Closed-form bounds for a benzenoid C₂₉H₁₅ radical of eight rings in the Hubbard model

The molecule is C₂₉H₁₅, with the SMILES [CH]1c2cccc3ccc4cc5ccc6c7ccccc7cc7cc1c(c4c23)c5c76. Its 29 carbons, numbered in that order, have one π orbital each, and the 36 bonds are 1–2–…–27, 28–29, 1–24, 2–27, 6–27, 9–26, 11–28, 14–29, 15–20, 22–29 and 25–28. The Hamiltonian is H = −t Σ hᵢⱼ + U Σ nᵢ↑nᵢ↓, where hᵢⱼ = Σσ (c†ᵢσ cⱼσ + h.c.) hops along a bond. Here t = 1 and U = 1, so energies are in units of t.

We bracket E₀, the lowest energy of this finite lattice model with 29 π electrons, from the bond graph and its spectrum. Working figures are rounded, while bounds come from interval arithmetic.

Bounds are rounded outwards (lower ones down, upper ones up), and working figures to the nearest. Gaps and percentages come from the printed bounds, and a percentage after “at least” is rounded down.

The graph is bipartite, with the 15 atoms 1, 3, 5, 7, 9, 11, 13, 15, 17, 19, 21, 23, 25, 27 and 29 on one sublattice and 14 on the other, so by Lieb's theorem the ground state has spin 1/2. Its adjacency matrix A has one zero eigenvalue, and the others are ±x, where y = x² solves y¹⁴ − 36y¹³ + 573y¹² − … + 2380 = 0. So x = 2.6657, 2.4207, 2.1262, 1.9866, 1.7736, 1.6416, 1.3942, 1.3071, 1.1853, 1.0950, 1, 0.8152, 0.8054 and 0.3959. Dropping the repulsion gives E₀ ≥ −2Σx ≥ −41.226.

At half filling the repulsion equals 0.5Σ(nᵢ − 1)². Shared equally among each atom's bonds, it leaves 36 dimers, whose lowest states are singlets at w/2 − √(w²/4 + 4), with w the mean of 1/degree over the two ends.

degrees | bonds | w | energy ≥
2 and 2 | 7 | 1/2 | −1.7656
2 and 3 | 16 | 5/12 | −1.8025
3 and 3 | 13 | 1/3 | −1.8403

These add up to −65.1231, worse than dropping the repulsion. Give each atom all of its repulsion and half of each hop. Its d neighbours act as one orbital with hopping √d/2, so that star's lowest energy is 0.25 − √(0.0625 + d). With 15 of degree 2 and 14 of degree 3, E₀ ≥ −15×1.1862 − 14×1.5000 = −38.7930.

Langer and Mattis's bound splits H − 7.25 by spin, into two copies of Tσ + 0.25Σsᵢ(nᵢσ − ½), where Tσ is one spin's hopping and sᵢ = 2nᵢ,−σ − 1 = ±1 is conserved. With s the diagonal matrix of those signs, each is at least −½tr√(A² + 0.0625 − 0.25(As + sA)). Changing sign on one sublattice reverses only the last term, so by concavity it can be dropped:
E₀ ≥ 7.25 − tr√(A² + 0.0625) ≈ 7.25 − 2(2.6774 + 2.4336 + 2.1408 + 2.0023 + 1.7911 + 1.6605 + 1.4164 + 1.3308 + 1.2114 + 1.1232 + 1.0308 + 0.8527 + 0.8433 + 0.4682) − 0.25 = −34.9650, and the certified bound is E₀ ≥ −34.966.

For upper bounds, let the two spins fill the negative levels of −A with opposite staggered potentials ±Δ. At Δ = 0.05, with ω = √(x² + Δ²), each eigenvalue ±x contributes −x²/ω to the hopping energy and Δ/ω to the total staggered moment.

x | eigenvalues | ω | x²/ω | Δ/ω
2.6657 | 2 | 2.666 | 2.665 | 0.019
2.4207 | 2 | 2.421 | 2.420 | 0.021
2.1262 | 2 | 2.127 | 2.125 | 0.024
1.9866 | 2 | 1.987 | 1.986 | 0.025
1.7736 | 2 | 1.774 | 1.773 | 0.028
1.6416 | 2 | 1.642 | 1.641 | 0.030
1.3942 | 2 | 1.395 | 1.393 | 0.036
1.3071 | 2 | 1.308 | 1.306 | 0.038
1.1853 | 2 | 1.186 | 1.185 | 0.042
1.0950 | 2 | 1.096 | 1.094 | 0.046
1.0000 | 2 | 1.001 | 0.999 | 0.050
0.8152 | 2 | 0.817 | 0.813 | 0.061
0.8054 | 2 | 0.807 | 0.804 | 0.062
0.3959 | 2 | 0.399 | 0.393 | 0.125
0.0000 | 1 | 0.050 | 0.000 | 1.000

The hopping energy is −41.194, and the moment per atom is m = 0.0763. Each atom's double occupancy is (1 − mᵢ²)/4, and uneven moments only lower the total, so this spin-density wave's repulsion is at most 7.25(1 − m²) ≈ 7.208, and E₀ ≤ −33.986. A self-consistent unrestricted determinant reaches −34.022, with |n↑ − n↓| = 0.31 (23), 0.26 (1), 0.22 (21), 0.11 (3), 0.10 (5), 0.06 (19), 0.05 (15, 17), 0.04 (22, 24, 27), 0.03 (2, 4, 7, 10), 0.02 (6, 8, 9, 11, 12, 13, 14, 16, 18, 20, 29) and 0.01 (25, 26, 28) on the atoms in brackets.

A product of singlets puts the six-electron ground state on the hexagons {1, 2, 24, 25, 26, 27}, {11, 12, 13, 14, 28, 29} and {15, 16, 17, 18, 19, 20} (at most −6.6011 each) and the two-electron one on 3–4, 5–6, 7–8, 9–10 and 22–23 (0.5 − √4.25 = −1.5616 each), and leaves one electron on atom 21. The other 13 bonds average to zero, so E₀ ≤ −27.611.

With the unrestricted determinant, −34.966 ≤ E₀ ≤ −34.022, a gap of 2.8% of that state's binding energy from separate atoms. A matrix-product state of bond dimension 200 reaches −34.359, so at least 35% of that gap is on the upper side. Redoing the closed-form constructions at other U gives:

U | E₀ ≥ | ≤ spin-density wave | ≤ product of singlets | gap to the best of these
0.5 | −37.914 | −37.604 | −30.653 | 0.82%
2 | −30.013 | −26.823 | −22.408 | 12%
4 | −22.915 | −16.423 | −15.148 | 40%
8 | −14.989 | −8.775 | −8.504 | 71%
16 | −8.493 | −4.470 | −4.411 | 90%